Choosing N-representability conditions beyond P, Q and G: 8 electrons in 8 orbitals of the molecule FC#CCF with its C2–C3 bond stretched to 2.80 Å

The molecule C₃H₂F₂ (SMILES FC#CCF, with its heavy atoms numbered from the left), with its C2–C3 bond stretched from 1.20 to 2.80 Å. Its heavy atoms lie in the xy plane. Bond lengths in Å: F1–C2 1.28. We keep 8 electrons in 8 atom-centred combinations of RHF/6-31G* orbitals, and freeze the other 30. They are 1 = sp(F1→C2), 2 = sp(C2→F1), 3 = s(C2), 4 = sp(C3), 5 = pz(C2), 6 = pz(C3), 7 = p(C2), 8 = p(C3).

H = Σ h_pq E_pq + ½ Σ (pq|rs)(E_pq E_rs − δ_qr E_ps), where E_pq = a_p†a_q + b_p†b_q, and a and b annihilate up and down electrons. Our bounds are for this finite model, defined by these rounded integrals, with h_pq = h_qp, (pq|rs) = (qp|rs) = (rs|pq) and all others zero. Repulsion integrals under 3 were replaced by their mean field. All energies are in millihartree.
h11 = −3599, h22 = −3189, h33 = −3248, h44 = −2684, h55 = −2886, h66 = −2275, h77 = −2968, h88 = −2284, h12 = −650, h13 = −151, h14 = −16, h18 = −5, h23 = −93, h24 = −5, h27 = 3, h28 = 7, h34 = −19, h37 = 15, h38 = −8, h47 = 8, h48 = −21, h56 = 50, h78 = −11
(11|11) = 1219, (11|22) = 576, (11|33) = 369, (11|44) = 155, (11|55) = 417, (11|66) = 155, (11|77) = 467, (11|88) = 138, (22|22) = 733, (22|33) = 559, (22|44) = 205, (22|55) = 559, (22|66) = 182, (22|77) = 582, (22|88) = 177, (33|33) = 634, (33|44) = 242, (33|55) = 549, (33|66) = 207, (33|77) = 563, (33|88) = 205, (44|44) = 643, (44|55) = 215, (44|66) = 531, (44|77) = 208, (44|88) = 566, (55|55) = 556, (55|66) = 193, (55|77) = 517, (55|88) = 188, (66|66) = 545, (66|77) = 184, (66|88) = 521, (77|77) = 594, (77|88) = 180, (88|88) = 620
(12|12) = 21, (13|13) = 8, (15|15) = 3, (17|17) = 8, (23|23) = 63, (25|25) = 42, (27|27) = 41, (35|35) = 106, (37|37) = 106, (46|46) = 92, (48|48) = 99, (57|57) = 28, (68|68) = 29
(11|12) = 27, (11|13) = −56, (11|14) = −4, (11|23) = 71, (11|24) = 15, (11|56) = −23, (22|12) = 44, (22|13) = 6, (22|23) = 42, (22|24) = 19, (22|34) = −4, (22|48) = 5, (22|56) = −16, (22|78) = −3, (33|12) = −4, (33|13) = 25, (33|23) = −52, (33|24) = 8, (33|34) = −6, (33|48) = 7, (33|56) = −10, (44|12) = −6, (44|13) = 11, (44|14) = −4, (44|23) = −31, (44|34) = −3, (44|37) = −5, (44|56) = −7, (55|12) = 11, (55|13) = 9, (55|23) = 8, (55|24) = 10, (55|34) = −5, (55|48) = 5, (55|56) = −12, (66|12) = −4, (66|13) = 7, (66|14) = −3, (66|23) = −21, (66|34) = −4, (66|37) = −3, (66|56) = −8, (77|12) = 10, (77|13) = 6, (77|23) = 11, (77|24) = 12, (77|34) = −5, (77|48) = 4, (77|56) = −13, (77|78) = −3, (88|12) = −4, (88|13) = 8, (88|14) = −4, (88|23) = −23, (88|34) = −5, (88|48) = 3, (88|56) = −8, (88|78) = −3
(12|23) = 19, (13|23) = −14, (17|27) = −4, (23|24) = 4, (25|35) = 30, (27|37) = 29, (35|46) = 7, (37|48) = 6

How cheaply can we bound the energy E of the lowest singlet to within 1.5? The variational 2-RDM (two-electron reduced density matrix) lower bound, or bootstrap, is a semidefinite program. Its unknowns are the one- and two-body moments (expectation values), and it minimizes ⟨H⟩ under conditions that the true state meets. The moments that it finds, the minimizer, need not be those of any state. They can be taken real, and averaged over spin rotations and the changes of orbitals' signs that leave H unchanged. We start with the sum rules ⟨N⟩ = 8, ⟨E_pq N⟩ = 8⟨E_pq⟩ and ⟨S²⟩ = 0, and with ⟨O†O⟩ ≥ 0 for every O that removes two electrons (the P condition), adds two (Q) or moves one (G). At each step we try further conditions, going on to larger ones, up to a limit, if none gains much. We shortlist them by their results, and from that list keep the cheapest that meets the target, or else the cheapest that gains at least half as much as the best.

For orbital 1, say, α1 = a1†a1, β1 = b1†b1, α1′ = 1 − α1, n1 = E11, m1 = 2 − n1, q1 = n1 − 1, S1 is its spin, and z1 and s1 project on zero and single occupation. A configuration lists the number of electrons in each orbital. The upper bound comes from a trial state, here the lowest singlet eigenvector, at −15447.56. Its main configurations, with their weights rounded down, are 20221100 43.4%, 11221100 41.1%, 02221100 5.1%, 20201102 1.3%, 11201102 1.2%, 11021120 1.0%. Numbers are computed in floating point unless they are called proved. Proved bounds are rounded outwards. Unproved energies and gains can be off by 1 in their last digit, as we round them so that they add up. Working uses the printed numbers, an expectation value given without working uses the unrounded moments, and a 0 may be a small number rounded.

Step 1. P, Q and G give −15464.68, which leaves a gap of 17.12. We show a few of the moments, rounded, in units of 10⁻³. We mostly pick ones that differ a lot from the trial state's, or that a test below depends on.
moment | meaning | trial state | minimizer
n7 | electrons in p(C2) | 47 | 168
z3 | s(C2) empty | 24 | 44
z4 | sp(C3) empty | 30 | 51
S3·S6 | spin correlation of s(C2) and pz(C3) | 0 | −25
S4·S6 | spin correlation of sp(C3) and pz(C3) | 1 | 26
S6·S7 | spin correlation of pz(C3) and p(C2) | 0 | −88
E84² | a pair from sp(C3) to p(C3) | −337 | −404
Against the trial state, the minimizer changes the terms of H that move no electrons by +9.5. Among the others, it saves most on moving a pair from sp(C3) to p(C3) (−6.7), then a pair from s(C2) to pz(C2) (−6.3), then a pair from s(C2) to p(C2) (−4.5).

To find the numbered tests, we scan thousands of simple inequalities at the minimizer, and pick a few that it breaks, favouring short ones with a large estimated gain.

(1) The spin of s(C2) can't pair fully with pz(C3) and p(C3) at once. They have spin j ≤ 1, and its product with a spin ½ is at least −(j + 1)/2. So S3·(S6 + S8) ≥ −s3.
⟨s3 + S3·S6 + S3·S8⟩ = 9 + (−25) + (−1) = −17, which is impossible. The trial state gives 2.5.

(2) An odd number of electrons in pz(C3) leaves a net spin. With Y = q6 and T = 2 S4 − S6, Y + 2Tz is odd, so its square is at least 1, and averaging over rotations gives 3Y² + 4T² ≥ 3.
⟨Y²⟩ = ⟨1 − s6⟩ = 1000 − 921 = 79
⟨T²⟩ = ⟨3 s4 + ¾ s6 − 4 S4·S6⟩ = 3(16) + ¾(921) − 4(26) ≈ 635
⟨3Y² + 4T² − 3⟩ = 3(79) + 4(635) − 3000 = −223, which is impossible. The trial state gives 104.

Erdahl's T2 condition is ⟨O†O + OO†⟩ ≥ 0 for any sum O of products of a creator followed by two annihilators. The three-body terms cancel. Braces limit O to some orbitals. Three sets in braces give the orbitals for each of O's three factors. Doublet or quartet limits O to that spin. We can ask that a few orbitals have a positive reduced density matrix, with only the electron numbers and spins that the other orbitals can complete. Its higher moments are new unknowns, shared with any other condition on those orbitals.
A condition's cost is its number of Lagrange multipliers: one for an equation or inequality, and r(r + 1)/2 for each spin block with r rows, which makes 6304 for P, Q and G. Its least eigenvalue is that of its matrix at the current minimizer, in the moments' units, with a row for each distinct product of operators. Its gain is the rise in the bound when we add it and solve again. A density matrix has a row for each allowed state. Higher moments are chosen to make the least eigenvalue as large as possible, even where kept conditions share them.
To search for good orbitals for a type of condition, we estimate the gains of many choices, solve with up to three of the most promising, and list the best. Other candidates may just take the orbitals of a numbered test. In all we solve with 11 conditions, and list 7.
condition | cost | least eigenvalue | gain
T2 on {4,6} | 39 | −28 | 2.17
(2) for every choice of orbitals | 56 | – | 1.48
(1) for every choice of orbitals | 168 | – | 2.32
quartet T2 on {3,4,5,6} | 300 | −20 | 1.89
density matrices of {1,3,5}, {2,3,5}, {2,4,6} and {3,4,6} | 420 | −2.9 | 5.11
quartet T2 on {1,3,4,5}†{3,5,6,8}{4,5,6,8} | 820 | −21 | 2.84
density matrix of {2,3,5,6} | 945 | −0.60 | 3.82
We keep the density matrices of {1,3,5}, {2,3,5}, {2,4,6} and {3,4,6}, and the gap falls to 12.01.

Step 2.
moment | meaning | trial state | minimizer
q5 | excess electrons in pz(C2) | −4 | −97
S3·S7 | spin correlation of s(C2) and p(C2) | 0 | 5
S6·S7 | spin correlation of pz(C3) and p(C2) | 0 | −79
S6·S8 | spin correlation of pz(C3) and p(C3) | 0 | 18
E53² | a pair from s(C2) to pz(C2) | −5 | −56

(3) The spin of p(C2) can couple to s(C2) only while that holds one electron, and S3·S7 is −¾ in a singlet and ¼ in a triplet. So S3·S7 ≤ ¼ s3.
⟨¼ s3 − S3·S7⟩ = ¼(8) − 5 = −3, which is impossible. The trial state gives 0.9. Mixing in 3/3.9 ≈ 77% of the trial state would repair it, so alone it can close at most that much of the gap.

T1 is like T2, but for products of three annihilators.
(4) This tests the spins and occupations of sp(C3), pz(C3) and p(C3) with the T1 operators u = a4a6b8 and v = a4b6a8, writing (u,v) for ⟨u†v + vu†⟩.
(u,u) = ⟨α4α6β8 + α4′α6′β8′⟩ = ⟨¼ m4 + ¼ n8 − ¼ m4q6 − ¼ m4n8 + ¼ q6n8 + ⅓ S4·S6 − ⅓ S4·S8 − ⅓ S6·S8⟩ = ¼(93) + ¼(111) − ¼(−4) − ¼(156) + ¼(−33) + ⅓(3) − ⅓(2) − ⅓(18) ≈ −0.9, which is already impossible
(v,v) = ⟨α4β6α8 + α4′β6′α8′⟩ = ⟨¼ m4 + ¼ n8 − ¼ m4q6 − ¼ m4n8 + ¼ q6n8 − ⅓ S4·S6 + ⅓ S4·S8 − ⅓ S6·S8⟩ = ¼(93) + ¼(111) − ¼(−4) − ¼(156) + ¼(−33) − ⅓(3) + ⅓(2) − ⅓(18) ≈ −1.6, which is already impossible
(u,v) = ⟨−a6†b8†b6a8⟩ = ⟨⅔ S6·S8⟩ = ⅔(18) = 12
For O = u − v, (O,O) = −0.9 + (−1.6) − 2(12) = −26.5, which is impossible. The trial state gives 4.5.

We solve with 13 conditions, and list 9.
condition | cost | least eigenvalue | gain
(3) alone | 1 | – | 0.24
T1 on {4}{6}{8} | 4 | −14 | 0.56
density matrix of {3,7} | 15 | −1.6 | 0.25
density matrix of {1,2,3} | 105 | −0.25 | 2.03
quartet T2 on {1,2,3,5} | 300 | −3.8 | 0.87
density matrices of {1,2,3}, {1,3,7}, {2,3,7} and {6,7,8} | 420 | −1.4 | 2.89
T2 on {1,2,3} | 423 | −2.5 | 0.38
quartet T2 on {3,4,5,8}†{3,5,6,8}{4,5,6,8} | 820 | −12 | 0.89
density matrix of {2,3,5,6} | 945 | −0.08 | 0.37
The last addition has cut the gain of the density matrix of {2,3,5,6} from 3.82 to 0.37. We keep the density matrix of {1,2,3}, and the gap falls to 9.98.

Step 3. The unit is now 10⁻⁴.
moment | meaning | trial state | minimizer
q5 | excess electrons in pz(C2) | −37 | −942
m4n8 | holes in sp(C3) times electrons in p(C3) | 1191 | 1549
S6·S7 | spin correlation of pz(C3) and p(C2) | −1 | −776
S6·S8 | spin correlation of pz(C3) and p(C3) | 1 | 177
E53² | a pair from s(C2) to pz(C2) | −45 | −553

(5) This tests the spins and occupations of sp(C3), pz(C3) and p(C3) with the T1 operators u = a4a6b8, v = a4b6a8 and w = a4b6a7.
(u,u) = ⟨α4α6β8 + α4′α6′β8′⟩ = ⟨¼ m4 + ¼ n8 − ¼ m4q6 − ¼ m4n8 + ¼ q6n8 + ⅓ S4·S6 − ⅓ S4·S8 − ⅓ S6·S8⟩ = −14, which is already impossible
(v,v) = ⟨α4β6α8 + α4′β6′α8′⟩ = ⟨¼ m4 + ¼ n8 − ¼ m4q6 − ¼ m4n8 + ¼ q6n8 − ⅓ S4·S6 + ⅓ S4·S8 − ⅓ S6·S8⟩ = −17, which is already impossible
(w,w) = ⟨α4β6α7 + α4′β6′α7′⟩ = ⟨¼ m4 + ¼ n7 − ¼ m4q6 − ¼ m4n7 + ¼ q6n7 − ⅓ S4·S6 + ⅓ S4·S7 − ⅓ S6·S7⟩ = 780
(u,v) = ⟨−a6†b8†b6a8⟩ = ⟨⅔ S6·S8⟩ = 118
(u,w) = ⟨−a6†b8†b6a7⟩ = ⟨−⅙ E87 − ⅙ E87q6 − ⅓ E67E86⟩ = −55
(v,w) = ⟨−a8†a7α4′ + a8†a7β6⟩ = ⟨⅓ E87 − ⅙ E87m4 + ⅓ E87q6 − ⅙ E84E47 + ⅙ E67E86⟩ = 57
For O = 7u − 7v + w, (O,O) = 49(−14) + 49(−17) + 780 − 98(118) + 14(−55) − 14(57) = −13871, which is impossible. The trial state gives 2484.

(6) W = S5·S8 − 3 S6·S8 vanishes unless p(C3) has an unpaired electron. If only orbital 5 has one too, W ≥ −¾, and if only 6 has, W ≥ −¾. If both have, W is −½ in the quartet and ½ ± ½√13 in the doublets. So, rounding down, W ≥ −(11/8) s8.
⟨(11/8) s8 + S5·S8 − 3 S6·S8⟩ = (11/8)(314) + (−265) − 3(177) ≈ −364, which is impossible. The trial state gives 7.2.

T2′ extends T2 by letting each of its two squares add its own single annihilators, on any of the same orbitals, to O.
We solve with 19 conditions, and list 12. From a long list like this one we also drop some at random, but never the best of all.
condition | cost | least eigenvalue | gain
(6) alone | 1 | – | 0.11
(5) with any coefficients | 6 | −140 | 0.80
quartet T2 on {3,4,5,6} | 300 | −100 | 0.43
density matrices of {1,3,7}, {3,7,8} and {6,7,8} | 315 | −16 | 0.94
(6) for every choice of orbitals | 336 | – | 0.28
density matrices of {1,2,3}, {1,3,7}, {2,3,7} and {6,7,8} | 420 | −16 | 0.86
T2 on {3,7,8}†{3,8}{4,6,7} | 837 | −113 | 0.41
density matrix of {4,6,7,8} | 945 | −4.0 | 1.86
density matrix of {3,4,5,6} | 945 | −4.0 | 1.98
density matrices of {1,2,3,4} and {3,4,5,6} | 1890 | −4.0 | 3.43
T2′ on {3,5,6,7,8}†{6,8}{4,5,6} | 2603 | −207 | 0.41
T1 on {2,3,4,6,7,8} | 2695 | −165 | 1.48
We keep the density matrix of {3,4,5,6}, and the gap falls to 8.00.

Step 4.
moment | meaning | trial state | minimizer
q5 | excess electrons in pz(C2) | −37 | −597
q5n7 | excess electrons in pz(C2) times electrons in p(C2) | −7 | −560
S6·S7 | spin correlation of pz(C3) and p(C2) | −1 | −508
S6·S8 | spin correlation of pz(C3) and p(C3) | 1 | 144
E53² | a pair from s(C2) to pz(C2) | −45 | −312
Against the trial state, the minimizer changes the terms of H that move no electrons by +6.4. Among the others, it saves most on moving a pair from s(C2) to pz(C2) (−2.8), then an electron from s(C2) to sp(C2→F1) (−2.5), then a pair from sp(C3) to p(C3) (−1.6).

(7) The spin of pz(C3) can couple to p(C3) only while that holds one electron. So S6·S8 ≤ ¼ s8.
⟨¼ s8 − S6·S8⟩ = ¼(178) − 144 = −99.5, which is impossible. The trial state gives 1.2.

(8) This tests the spins and occupations of s(C2), pz(C2) and p(C2) with the T1 operators u = a3a5b7, v = a3b5a7 and w = a3a6b7.
(u,u) = ⟨α3α5β7 + α3′α5′β7′⟩ = ⟨¼ m3 + ¼ n7 − ¼ m3q5 − ¼ m3n7 + ¼ q5n7 + ⅓ S3·S5 − ⅓ S3·S7 − ⅓ S5·S7⟩ = −32, which is already impossible
(v,v) = ⟨α3β5α7 + α3′β5′α7′⟩ = ⟨¼ m3 + ¼ n7 − ¼ m3q5 − ¼ m3n7 + ¼ q5n7 − ⅓ S3·S5 + ⅓ S3·S7 − ⅓ S5·S7⟩ = −3, which is already impossible
(w,w) = ⟨α3α6β7 + α3′α6′β7′⟩ = ⟨¼ m3 + ¼ n7 − ¼ m3q6 − ¼ m3n7 + ¼ q6n7 + ⅓ S3·S6 − ⅓ S3·S7 − ⅓ S6·S7⟩ = 305
(u,v) = ⟨−a5†b7†b5a7⟩ = ⟨⅔ S5·S7⟩ = 78
(u,w) = ⟨−a6†a5α3′ + a6†a5β7⟩ = ⟨−⅙ E65m3 + ⅓ E65n7 − ⅙ E63E35 + ⅙ E75E67⟩ = 63
(v,w) = ⟨−a6†b7†b5a7⟩ = ⟨−⅙ E65n7 − ⅓ E75E67⟩ = −20
For O = 4u − 3v − w, (O,O) = 16(−32) + 9(−3) + 305 − 24(78) − 8(63) + 6(−20) = −2730, which is impossible. The trial state gives 389.

We solve with 17 conditions, and list 11.
condition | cost | least eigenvalue | gain
(7) alone | 1 | – | 0.21
T1 on {3}{7}{5,6} | 13 | −110 | 0.84
T1 on {3,5,6,7} | 220 | −114 | 0.85
T2 on {3,4,7,8}†{3,8}{5,6} | 664 | −163 | 0.34
density matrix of {1,2,3,4} | 945 | −1.1 | 1.45
quartet T2 on {1,2,3,4,5} | 1275 | −28 | 0.87
density matrices of {1,2,3,4} and {3,4,5,6} | 1890 | −1.1 | 1.45
T1 on {1,5,6}{1,3,4,5}{2,3,7,8} | 3564 | −158 | 2.78
quartet T2 on {1,3,4,7,8}†{4,5,6,8}{2,3,5,6,7,8} | 4095 | −132 | 1.37
quartet T2 on {1,2,3,4,5,6} | 4095 | −54 | 1.77
T1 on {2,3,4,5,6,7,8} | 6958 | −178 | 2.45
We keep the density matrix of {1,2,3,4}, and the gap falls to 6.55.

Step 5.
moment | meaning | trial state | minimizer
q5 | excess electrons in pz(C2) | −37 | −480
S5·S7 | spin correlation of pz(C2) and p(C2) | 1 | 125
S5·S8 | spin correlation of pz(C2) and p(C3) | −1 | −201
S6·S7 | spin correlation of pz(C3) and p(C2) | −1 | −410
E53² | a pair from s(C2) to pz(C2) | −45 | −279

(9) This tests the spins and occupations of s(C2), pz(C2) and p(C2) with the T1 operators u = a3a5b7 and v = a3b5a7.
(u,u) = ⟨α3α5β7 + α3′α5′β7′⟩ = ⟨¼ m3 + ¼ n7 − ¼ m3q5 − ¼ m3n7 + ¼ q5n7 + ⅓ S3·S5 − ⅓ S3·S7 − ⅓ S5·S7⟩ = ¼(677) + ¼(951) − ¼(−35) − ¼(1188) + ¼(−402) + ⅓(−9) − ⅓(24) − ⅓(125) ≈ −34, which is already impossible
(v,v) = ⟨α3β5α7 + α3′β5′α7′⟩ = ⟨¼ m3 + ¼ n7 − ¼ m3q5 − ¼ m3n7 + ¼ q5n7 − ⅓ S3·S5 + ⅓ S3·S7 − ⅓ S5·S7⟩ = ¼(677) + ¼(951) − ¼(−35) − ¼(1188) + ¼(−402) − ⅓(−9) + ⅓(24) − ⅓(125) ≈ −12.4, which is already impossible
(u,v) = ⟨−a5†b7†b5a7⟩ = ⟨⅔ S5·S7⟩ = ⅔(125) ≈ 83
For O = u − v, (O,O) = −34 + (−12.4) − 2(83) ≈ −212, which is impossible. The trial state gives 29.

(10) The spin of p(C3) can't pair fully with pz(C2) and p(C2) at once. They have spin j ≤ 1. So S8·(S5 + S7) ≥ −s8.
⟨s8 + S5·S8 + S7·S8⟩ = 163 + (−201) + (−41) = −79, which is impossible. The trial state gives 6.3.

We solve with 13 conditions, and list 10.
condition | cost | least eigenvalue | gain
(10) alone | 1 | – | 0.12
(9) with any coefficients | 3 | −107 | 0.57
T1 on {3,5,7} | 37 | −109 | 0.64
(10) for every choice of orbitals | 168 | – | 0.12
density matrices of {3,6,8}, {5,6,7}, {5,6,8} and {6,7,8} | 420 | −16 | 0.82
T2 on {3,6,7,8} | 2380 | −150 | 0.56
quartet T2 on {1,3,4,7,8}†{1,4,5,6,7,8}{3,4,5,6,7,8} | 5565 | −135 | 1.51
T2 on {1,2,3,4,5} | 9150 | −28 | 0.93
T2′ on {4,5,6,7,8}†{3,4,5,6}{5,6,7,8} | 13773 | −239 | 1.36
all of T1 | 15792 | −176 | 3.57
We keep all of T1, and the gap falls to 2.98.

Step 6.
moment | meaning | trial state | minimizer
q5 | excess electrons in pz(C2) | −37 | −202
s5 | pz(C2) singly occupied | 9588 | 9377
S6·S7 | spin correlation of pz(C3) and p(C2) | −1 | −85
E23 | an electron from s(C2) to sp(C2→F1) | 131 | 155
E53² | a pair from s(C2) to pz(C2) | −45 | −130

We solve with 6 conditions, and list 5.
condition | cost | least eigenvalue | gain
density matrices of {1,2,5}, {1,2,6}, {1,2,7} and {6,7,8} | 420 | −0.39 | 0.08
density matrix of {1,2,3,5} | 945 | −0.16 | 0.72
quartet T2 on {1,3,4,7,8}†{1,4,5,6,7,8}{3,4,5,6,7,8} | 5565 | −12 | 0.10
quartet T2 on {1,2,3,4,5,7,8} | 10878 | −13 | 0.57
T2 on {2,3,4,5,6,7,8}†{2,5,6}{1,3,4,5,6,7,8} | 43512 | −14 | 0.56
We keep the density matrix of {1,2,3,5}, and the gap falls to 2.26.

Step 7.
moment | meaning | trial state | minimizer
q5 | excess electrons in pz(C2) | −37 | −221
s5 | pz(C2) singly occupied | 9588 | 9360
S6·S7 | spin correlation of pz(C3) and p(C2) | −1 | −97
E23 | an electron from s(C2) to sp(C2→F1) | 131 | 143
E53² | a pair from s(C2) to pz(C2) | −45 | −140
Against the trial state, the minimizer changes the terms of H that move no electrons by +2.68. Among the others, it saves most on moving a pair from s(C2) to pz(C2) (−1.00), then an electron from s(C2) to sp(C2→F1) (−0.87), then an electron from sp(C3) to sp(C2→F1) (−0.68).

condition | cost | least eigenvalue | gain
quartet T2 on {1,2,3,4,5}†{1,3,4,5,6,7,8}{2,3,4,5,6,7,8} | 9870 | −14 | 0.24
quartet T2 on {1,2,3,4,5,7,8} | 10878 | −11 | 0.16
T2 on {3,4,5,6,7,8}†{4,5,6,8}{4,6,7,8} | 11421 | −28 | 0.13
T2 on {2,3,4,5,6,8} | 27531 | −40 | 0.19
We keep quartet T2 on {1,2,3,4,5}†{1,3,4,5,6,7,8}{2,3,4,5,6,7,8}, and the gap falls to 2.02.

Step 8.
moment | meaning | trial state | minimizer
q5 | excess electrons in pz(C2) | −37 | −216
s5 | pz(C2) singly occupied | 9588 | 9370
S6·S7 | spin correlation of pz(C3) and p(C2) | −1 | −108
E23 | an electron from s(C2) to sp(C2→F1) | 131 | 145
E53² | a pair from s(C2) to pz(C2) | −45 | −134

We solve with 5 conditions, and list 4.
condition | cost | least eigenvalue | gain
density matrix of {4,5,6,8} | 945 | −0.43 | 0.28
T2 on {2,4,5,6,8} | 9150 | −27 | 0.07
quartet T2 | 25200 | −19 | 0.23
T2 on {2,3,4,5,6,8} | 27531 | −38 | 0.15
We keep the density matrix of {4,5,6,8}, and the gap falls to 1.74.

We stop here, at our limit of eight steps.

These eight additions cost 29967, and fall short of the target. Leaving out each addition in turn would lose 0.00, 0.00, 0.57, 0.26, 1.13, 0.30, 0.19 and 0.28. For comparison, P, Q and G would leave 5.07 with all of T1 at a cost of 15792, or 0.96 with all of T2′ at a cost of 164856.

For the conditions that we kept, the Lagrange multipliers write H as a constant plus terms with nonnegative expectation values (a sum-of-squares certificate, too long to print). Rounding them and the trial state, checking in exact arithmetic and rounding the result outwards proves −15449.31 ≤ E ≤ −15447.56.
Evaluating the certificate in the trial state shows where the remaining gap is, rounded so as to add up: 0.04 in P, 0.10 in Q, 0.49 in G, 0.01 in the density matrices of {1,3,5}, {2,3,5}, {2,4,6} and {3,4,6}, 0.16 in the density matrix of {3,4,5,6}, 0.11 in the density matrix of {1,2,3,4}, 0.54 in all of T1, 0.09 in the density matrix of {1,2,3,5}, 0.15 in quartet T2 on {1,2,3,4,5}†{1,3,4,5,6,7,8}{2,3,4,5,6,7,8} and 0.05 in the density matrix of {4,5,6,8}. The other condition has under 0.01.